Sharing out the kinetic energy in H₈⁷⁺ as a twisted square prism

Nuclei 1–4 (charge 1) are at height z = 1.2, 1.4 from the z axis, at azimuths 45/4°, 405/4°, 765/4° and 1125/4°; nuclei 5–8 (charge 1) are at height z = −1.2, 1.4 from the z axis, at azimuths −45/4°, 315/4°, 675/4° and 1035/4°. They are held fixed. An electron in ℝ³, at distances r₁, …, r₈ from them, has H = −½Δ − 1/r₁ − … − 1/r₈ in atomic units. How well do fragments of fewer than 8 nuclei bound its ground energy E from below?

Bounds are rounded outwards (lower ones down, upper ones up), and distances before "or more" down. Gaps, and the percentages of them closed, come from the printed bounds.

The point group D₄ makes all 8 sites equivalent. The distances are
site | to 1 | to 2 | to 3 | to 4 | to 5 | to 6 | to 7 | to 8
1 | 0 | 1.98 | 2.8 | 1.98 | 2.46 | 2.86 | 3.65 | 3.34

If H is an average of Hamiltonians with charges on fewer sites, E is at least the average of their ground energies, since H's ground state is a trial state for each of these fragments. If each fragment's weight is shared among its images under D₄, it's enough to match the total charge 8 on {1–8}. Single atoms do best with charge 8 each, which gives E ≥ −32. For more sites, a search with linear programs picks weights, and charges in steps of 0.5. Beyond pairs it skips some sets of sites, favouring the most spread out. Pairs are certified in spheroidal coordinates, larger fragments by Birman–Schwinger.

With nearest-neighbour pairs:
−½Δ − 4/r₁ − 4/r₂ (sites 1.98 apart) ≥ −10.07, weight 1
Its images average to H, so E ≥ −10.07.

With all pairs:
−½Δ − 4/r₁ − 4/r₇ (sites 3.65 apart) ≥ −9.10, weight 1
Its images average to H, so E ≥ −9.10.

With triples:
−½Δ − 2.5/r₁ − 2.5/r₃ − 2.5/r₆ (sites 2.8, 2.86, 3.34 apart) ≥ −4.98, weight 2/3
−½Δ − 3/r₁ − 3/r₃ − 3/r₆ ≥ −6.75, weight 1/3
The charges add up: (2/3)(7.5) + (1/3)(9) = 8 on {1–8}. So E ≥ −(2/3)(4.98) − (1/3)(6.75) ≥ −5.57.

With quadruples:
−½Δ − 2/r₁ − 2/r₃ − 2/r₆ − 2/r₈ (sites 2.8, 2.86, 3.34, 3.34, 2.86, 2.8 apart) ≥ −4.23, weight 1
Its images average to H, so E ≥ −4.23.

With quintuples:
−½Δ − 1.5/r₁ − 1/r₂ − 1.5/r₃ − 1.5/r₆ − 1.5/r₈ (sites 1.97 or more apart) ≥ −3.48, weight 3/5
−½Δ − 2/r₁ − 1.5/r₂ − 2/r₃ − 2/r₆ − 2/r₈ ≥ −5.13, weight 2/5
The charges add up: (3/5)(7) + (2/5)(9.5) = 8 on {1–8}. So E ≥ −(3/5)(3.48) − (2/5)(5.13) ≥ −4.14.

With sextuples:
−½Δ − 1/r₁ − 1/r₂ − 1/r₃ − 1/r₅ − 1/r₇ − 1/r₈ (sites 1.97 or more apart) ≥ −2.79, weight 1/3
−½Δ − 1.5/r₁ − 1.5/r₂ − 1.5/r₃ − 1.5/r₅ − 1.5/r₇ − 1.5/r₈ ≥ −4.50, weight 2/3
The charges add up: (1/3)(6) + (2/3)(9) = 8 on {1–8}. So E ≥ −(1/3)(2.79) − (2/3)(4.50) ≥ −3.93.

All 8 nuclei together, with 15 Sturmian shells each, give −3.7705 ≤ E ≤ −3.7678 in 5.2 s. Gaps are measured from −3.7678.
fragments | site sets tried | lower | gap/(−E) | previous gap closed | added time
atoms | 1 | −32 | 749% | – | –
nearest-neighbour pairs | 1 | −10.07 | 167% | 78% | 0.1 s
all pairs | 6 | −9.10 | 142% | 15% | 0.4 s
triples | 4 | −5.57 | 48% | 66% | 24 s
quadruples | 4 | −4.23 | 12% | 74% | 15 s
quintuples | 4 | −4.14 | 9.9% | 19% | 12 s
sextuples | 4 | −3.93 | 4.3% | 56% | 10 s

By weight, the chosen pairs are 3.65 apart, against 2.72 over all 28 pairs. Searching again without one pair and its equivalents takes −9.10 to −9.20 for {1,7}. The pair bound lets each fragment choose its own state, with these uncertified moments:
state | ⟨−½Δ⟩ | ⟨1/r⟩ at 1–8
{1,7}, charges 4, 4 | 8.00 | 2.14
all 8 | 0.52 | 0.536
On average they pay 8.00 of kinetic energy for 17.1 of attraction, where the real state pays 0.52 for 4.3.

The nuclei repel by at least 10.78, so the −10.07 from nearest-neighbour pairs, unlike the atoms' bound, puts this geometry above −0.5, the energy of hydrogen and 7 distant bare nuclei.